A trapped electron with 26 nuclei, in a field

An electron spin 1/2 has H = 40 Sᶻ + Σ A S·I (model values, MHz) with 6 × ²³Na (I = 3/2, A = 4), 8 × ³⁹K (I = 3/2, A = 3) and 12 × ¹⁹F (I = 1/2, A = 1). Bound the lowest energy E at M = Sᶻ + Σ Iᶻ = −33/2, 1/2 and 39/2.

Bounds are rounded outwards (lower ones down, upper ones up), and the pieces' minima and the coefficients in Hψ/ψ are rounded down. Gains and percentages come from the printed bounds.

A star of bonds has no sign problem, so by Perron–Frobenius each group's total spin K is maximal in the lowest state, K = (9, 12, 6). Give each a piece A S·K + βSᶻ − μm, with m = Sᶻ + Kᶻ. These sum to H − μM if Σβ = 40 + 2μ, and then E ≥ μM + the sum of their minima. Their lower Breit–Rabi levels are −A/4 − μm − ½√(A²(K+½)² + 2Aβm + β²), or AK/2 ± β/2 − μm in the stretched states m = ±(K+½). With μ = 0, β = (21, 13, 6) gives E ≥ −29.780 − 25.611 − 6.256 = −61.647 at every M.

Barta's bound is E ≥ min Hψ/ψ for any ψ > 0, with the off-diagonal elements made negative. View a group as 2K qubits with n up, and take ψ = Π zⁿ. To the diagonal energy, flip-flops add −Σ|A|z(2K − n)/2 with the electron up, and −Σ|A|n/(2z) with it down.

M = −33/2. The basis state Sᶻ = 1/2, Kᶻ = (−9, −12, 4) gives E ≤ (40 − 4×9 − 3×12 + 1×4)/2 = −14. With μ = −0.9 the minima are:
  A = 4, β = 15, at m = −9/2: −1 − 4.05 − ½√(38² − 540 + 15²) ≥ −21.851
  A = 3, β = 18.2, at m = −15/2: −0.75 − 6.75 − ½√(37.5² − 819 + 18.2²) ≥ −22.654
  A = 1, β = 5, at m = −11/2: −0.25 − 4.95 − ½√(6.5² − 55 + 5²) ≥ −6.950
So E ≥ −21.851 − 22.654 − 6.950 + 14.85 = −36.605. With z = (0.52, 0.35, 0.094), Hψ/ψ is at least:
  electron up, Σn = 10: −50.884 + 3.04n₁ + 2.025n₂ + 0.547n₃, least at (0, 0, 10): −45.414
  electron down, Σn = 11: 19 − 5.847n₁ − 5.786n₂ − 5.82n₃, least at (11, 0, 0): −45.317
So E ≥ −45.414 by Barta. Diagonalizing 144 states certifies [−33.8547, −33.8546], with ⟨Kᶻ⟩ ≈ (−4.22, −6.90, −5.39).

M = 1/2. The basis state Sᶻ = −1/2, Kᶻ = (9, −2, −6) gives E ≤ −(40 + 4×9 − 3×2 − 1×6)/2 = −32. With μ = −0.6 the minima are:
  A = 4, β = 13, at m = 5/2: −1 + 1.5 − ½√(38² + 260 + 13²) ≥ −21.140
  A = 3, β = 18, at m = 5/2: −0.75 + 1.5 − ½√(37.5² + 270 + 18²) ≥ −21.613
  A = 1, β = 7.8, at m = −7/2: −0.25 − 2.1 − ½√(6.5² − 54.6 + 7.8²) ≥ −5.832
So E ≥ −21.140 − 21.613 − 5.832 − 0.3 = −48.885. With z = (1.5, 1.6, 1), Hψ/ψ is at least:
  electron up, Σn = 27: −136.6 + 5n₁ + 3.9n₂ + n₃, least at (0, 15, 12): −66.1
  electron down, Σn = 28: 19 − 3.334n₁ − 2.438n₂ − n₃, least at (18, 10, 0): −65.392
So E ≥ −66.1 by Barta. Diagonalizing 469 states certifies [−47.0153, −47.0152], with ⟨Kᶻ⟩ ≈ (2.74, 2.12, −4.08).

M = 39/2. The basis state Sᶻ = −1/2, Kᶻ = (9, 12, −1) gives E ≤ −(40 + 4×9 + 3×12 − 1×1)/2 = −55.5. With μ = −0.45 the minima are:
  A = 4, β = 11, at m = 17/2: −1 + 3.825 − ½√(38² + 748 + 11²) ≥ −21.222
  A = 3, β = 15.1, at m = 19/2: −0.75 + 4.275 − ½√(37.5² + 860.7 + 15.1²) ≥ −21.450
  A = 1, β = 13, at m = −1/2: −0.25 − 0.225 − ½√(6.5² − 13 + 13²) ≥ −7.516
So E ≥ −21.222 − 21.450 − 7.516 − 8.775 = −58.963. With z = (6.7, 9.3, 30), Hψ/ψ is at least:
  electron up, Σn = 46: −775 + 15.4n₁ + 15.45n₂ + 15.5n₃, least at (18, 24, 4): −65
  electron down, Σn = 47: 19 − 2.299n₁ − 1.662n₂ − 0.517n₃, least at (18, 24, 5): −64.855
So E ≥ −65 by Barta. Diagonalizing 81 states certifies [−57.293, −57.292], with ⟨Kᶻ⟩ ≈ (8.22, 10.75, 1.00).

Each bound's distance from the upper end of E's enclosure, relative to that end's gain below the basis state. The last two bounds optimize a log ψ that is quadratic in the n's:
M | gain | pieces | Barta | quadratic, lower | quadratic, upper
−33/2 | 19.8546 | 14% | 58% | −33.925 (0.35%) | −33.8546 (<0.01%)
1/2 | 15.0152 | 12% | 127% | −47.112 (0.64%) | −47.0150 (<0.01%)
39/2 | 1.792 | 93% | 430% | −58.50 (67%) | −57.273 (1.1%)